Replacing an exponential by a rational function for a Gaussian well in two dimensions

(a) A particle in two dimensions has H = −∇² + V with V = r²/4 − 12e^(−r²) (ħ²/2m = 1). E₀ is its lowest energy. Enclose E₀ using only rational arithmetic for the lower bound.
(b) As in (a), with V = r²/4 − 20e^(−r²).
(c) As in (a), with V = r²/4 − 150e^(−r²).

Bounds are rounded outwards (lower ones down, upper ones up). Gaps and percentages come from the rounded numbers as printed.

(a) The ground state has no node, so work among radial states. Here ∇²ψ = ψ″ + ψ′/r, with weight r.

For real W(r), integrating ‖ψ′ + Wψ‖² by parts gives H = A†A + U, with A = d/dr + W and U = V + div W − W², where div W = W′ + W/r (it is enough to treat ψ that vanish near r = 0). As A†A ≥ 0, E₀ ≥ inf U, and a number lies under U if the difference can be written with no negative term. Cutting the series of e^(r²) makes the well deeper, so V may be replaced by a rational function under it.

With V ≥ r²/4 − 12/(1 + r²) and W = 11r/(2(r² + 2)),
  div W − W² = −11(11r² − 8)/(4(r² + 2)²)
  (r² + 1)(r² + 2)²(U + 34/5) = r⁸/4 + 161r⁶/20 − 25r⁴/4 − 17r²/20 + 6/5 = (r² − 1/2)²(r⁴/4 + 83r²/10 + 21/20) + (15/16)(r² − 1)² ≥ 0
so E₀ ≥ −34/5 = −6.8.

With V ≥ r²/4 − 12/(1 + r² + r⁴/2) and W = 6r/(r² + 2),
  div W − W² = −12(3r² − 2)/(r² + 2)²
  (r² + 2)²(r⁴ + 2r² + 2)(U + 51/8) = r¹⁰/4 + 63r⁸/8 + 23r⁶/4 + 85r⁴/4 − 16r² + 3 = (r² − 1/3)²(r⁶/4 + 193r⁴/24 + 133r²/12 + 27) + 161r⁴/216 + 83r²/108 ≥ 0
so E₀ ≥ −51/8 > −6.38.

With V ≥ r²/4 − 12/(1 + r² + r⁴/2 + r⁶/6) and W = 91r/(8(r² + 4)),
  div W − W² = −91(91r² − 64)/(64(r² + 4)²)
  (r² + 4)²(r⁶ + 3r⁴ + 6r² + 6)(U + 19/3) = r¹²/4 + 109r¹⁰/12 − 9259r⁸/192 + 3775r⁶/192 + 3413r⁴/32 + 4149r²/32 + 2 = (r² − 3)²(r⁸/4 + 127r⁶/12 + 2501r⁴/192 + 493r²/192 + 2/9) + 2653r⁴/576 + 20713r²/192 ≥ 0
so E₀ ≥ −19/3 > −6.34.

Upper bound. With the true V, ψ = e^(−ar²/2) has ⟨H⟩ = a + 1/(4a) − 12(a/(a + 1)), least near a = 2.53. For a = 5/2, E₀ ≤ 5/2 + 1/10 − 12(5/7) = −209/35 < −5.97.

So −6.34 ≤ E₀ ≤ −5.97, a gap of 15% of the kinetic energy (2.49). Numerically (uncertified) E₀ ≈ −6.004. On the same scale the lower bounds −6.80, −6.38 and −6.34 miss it by 32%, 15% and 13%, and the upper by 1.4%.

(b) With V ≥ r²/4 − 20/(1 + r²) and W = 22r/(3(r² + 2)),
  div W − W² = −44(11r² − 6)/(9(r² + 2)²)
  (r² + 1)(r² + 2)²(U + 77/6) = r⁸/4 + 169r⁶/12 − 137r⁴/18 − 7r²/9 + 2/3 = (r² − 2/5)²(r⁴/4 + 857r²/60 + 3389/900) + (1/100)(r² − 38/15)² ≥ 0
so E₀ ≥ −77/6 > −12.834.

With V ≥ r²/4 − 20/(1 + r² + r⁴/2) and W = 8r/(r² + 2),
  div W − W² = −32(2r² − 1)/(r² + 2)²
  (r² + 2)²(r⁴ + 2r² + 2)(U + 149/12) = r¹⁰/4 + 167r⁸/12 + 14r⁶ + 251r⁴/6 − 70r²/3 + 10/3 = (245/6)(r² − 2/7)² + r¹⁰/4 + 167r⁸/12 + 14r⁶ + r⁴ ≥ 0
so E₀ ≥ −149/12 > −12.417.

Upper bound. With the true V, ψ = e^(−ar²/2) has ⟨H⟩ = a + 1/(4a) − 20(a/(a + 1)), least near a = 3.52. For a = 7/2, E₀ ≤ 7/2 + 1/14 − 20(7/9) = −755/63 < −11.984.

So −12.417 ≤ E₀ ≤ −11.984, a gap of 12% of the kinetic energy (3.48). Numerically (uncertified) E₀ ≈ −12.0113. On the same scale the lower bounds −12.834 and −12.417 miss it by 24% and 12%, and the upper by 0.78%.

(c) With V ≥ r²/4 − 150/(1 + r²) and W = 45r/(2(r² + 2)),
  div W − W² = −45(45r² − 8)/(4(r² + 2)²)
  (r² + 1)(r² + 2)²(U + 255/2) = r⁸/4 + 515r⁶/4 − 67r⁴/4 + 19r²/4 = (4489/304)r²(r² − 38/67)² + r⁸/4 + 34651r⁶/304 ≥ 0
so E₀ ≥ −255/2 = −127.5.

With V ≥ r²/4 − 150/(1 + r² + r⁴/2) and W = 71r/(3(r² + 2)),
  div W − W² = −71(71r² − 12)/(9(r² + 2)²)
  (r² + 2)²(r⁴ + 2r² + 2)(U + 127) = r¹⁰/4 + 257r⁸/2 + 3697r⁶/18 + 4108r⁴/9 − 872r²/9 + 16/3 = (11881/27)(r² − 12/109)² + r¹⁰/4 + 257r⁸/2 + 3697r⁶/18 + 443r⁴/27 ≥ 0
so E₀ ≥ −127.

Upper bound. With the true V, ψ = e^(−ar²/2) has ⟨H⟩ = a + 1/(4a) − 150(a/(a + 1)), least near a = 11.3. For a = 11, E₀ ≤ 11 + 1/44 − 150(11/12) = −5565/44 < −126.477.

So −127.000 ≤ E₀ ≤ −126.477, a gap of 4.7% of the kinetic energy (11.2). Numerically (uncertified) E₀ ≈ −126.4932. On the same scale the lower bounds −127.500 and −127.000 miss it by 9.0% and 4.5%, and the upper by 0.14%.